A Coulomb centre in an anisotropic trap

(a) A particle in three dimensions has H = p₁² + p₂² + (4/9)p₃² − 4/r + 4x² + 4z², with ħ = 1 and momenta p₁, p₂, p₃ along x, y, z. Enclose its lowest energy E₀.
(b) As in (a), with H = p₁² + p₂² + 4p₃² − 4/r + 4x² + 4z².

Bounds are rounded outwards (lower ones down, upper ones up). Gaps and percentages come from the rounded numbers as printed.

(a) Split the coefficient of pᵢ² as sᵢ² + tᵢ². Expanding Σ‖(sᵢ∂ᵢ + κxᵢ/r)ψ‖² ≥ 0 gives Σsᵢ²pᵢ² ≥ (κ/r)Σsᵢ(1 − xᵢ²/r²) − κ², and the last sum is at least that of the two smallest sᵢ, so κ can be set to cancel the Coulomb term. The rest of each kinetic term goes to the trap, as t²p² + w²x² ≥ tw.

All of the kinetic energy: s = (1, 1, 2/3) needs κ = 4/(2/3 + 1) = 12/5, so E₀ ≥ −144/25 = −5.76.

One share for all axes: s = (24/25, 24/25, 16/25) leaves t = (7/25, 7/25, 14/75), and needs κ = 4/(16/25 + 24/25) = 5/2, so E₀ ≥ −25/4 + 14/25 + 28/75 = −319/60 > −5.32.

A radial state sees the averages over the axes, (22/27)(−∇² + V) with V = 36r²/11 − 54/(11r); call the bracket's lowest level ε. The state ψ = e^(−ar) has ⟨rⁿ⁺¹⟩/⟨rⁿ⟩ = (n + 3)/(2a), and kinetic energy a². So ⟨−∇² + V⟩ = a² + 108/(11a²) − 54a/11, which has a minimum near a = 2.87, and a = 3 gives ε ≤ 9 + 12/11 − 162/11 = −51/11 < −4.63. Hence, from the unrounded value, E₀ ≤ (22/27)ε ≤ −34/9 < −3.77.

So −5.32 ≤ E₀ ≤ −3.77, a gap of 24% of the kinetic energy (6.49). Numerically (uncertified) E₀ ≈ −4.258. On the same scale the lower bounds −5.76 and −5.32 miss it by 23% and 16%, and the upper by 7.5%.

(b) All of the kinetic energy: s = (1, 1, 2) needs κ = 4/(1 + 1) = 2, so E₀ ≥ −4.

One share for all axes: s = (12/13, 12/13, 24/13) leaves t = (5/13, 5/13, 10/13), and needs κ = 4/(12/13 + 12/13) = 13/6, so E₀ ≥ −169/36 + 10/13 + 20/13 = −1117/468 > −2.39.

A share for each axis: s = (12/13, 1, 6/5) leaves t = (5/13, 0, 8/5), and needs κ = 4/(12/13 + 1) = 52/25, so E₀ ≥ −2704/625 + 10/13 + 16/5 = −2902/8125 > −0.36.

A radial state sees the averages over the axes, 2(−∇² + V) with V = 4r²/3 − 2/r; call the bracket's lowest level ε. Take ψ = (1 + 5r/2)φ with φ = e^(−5r/2), so that ψ′/φ = −25r/4. Averaging over the normalized φ², ⟨rⁿ⁺¹⟩/⟨rⁿ⟩ = (n + 3)/5, so ⟨1/r⟩ = 5/2, ⟨r⟩ = 3/5, ⟨r²⟩ = 12/25, ⟨r³⟩ = 12/25 and ⟨r⁴⟩ = 72/125. Then
  norm = ⟨25r²/4 + 5r + 1⟩ = 3 + 3 + 1 = 7
  kinetic = ⟨625r²/16⟩ = 75/4
  potential = ⟨25r⁴/3 + 20r³/3 + 4r²/3 − 25r/2 − 10 − 2/r⟩ = 24/5 + 16/5 + 16/25 − 15/2 − 10 − 5 = −693/50
and ε ≤ (75/4 − 693/50)/7 = 489/700 < 0.70. Hence, from the unrounded value, E₀ ≤ 2ε ≤ 489/350 < 1.40.

So −0.36 ≤ E₀ ≤ 1.40, a gap of 31% of the kinetic energy (5.64). Numerically (uncertified) E₀ ≈ 0.707. On the same scale the lower bounds −4.00, −2.39 and −0.36 miss it by 83%, 55% and 19%, and the upper by 12%.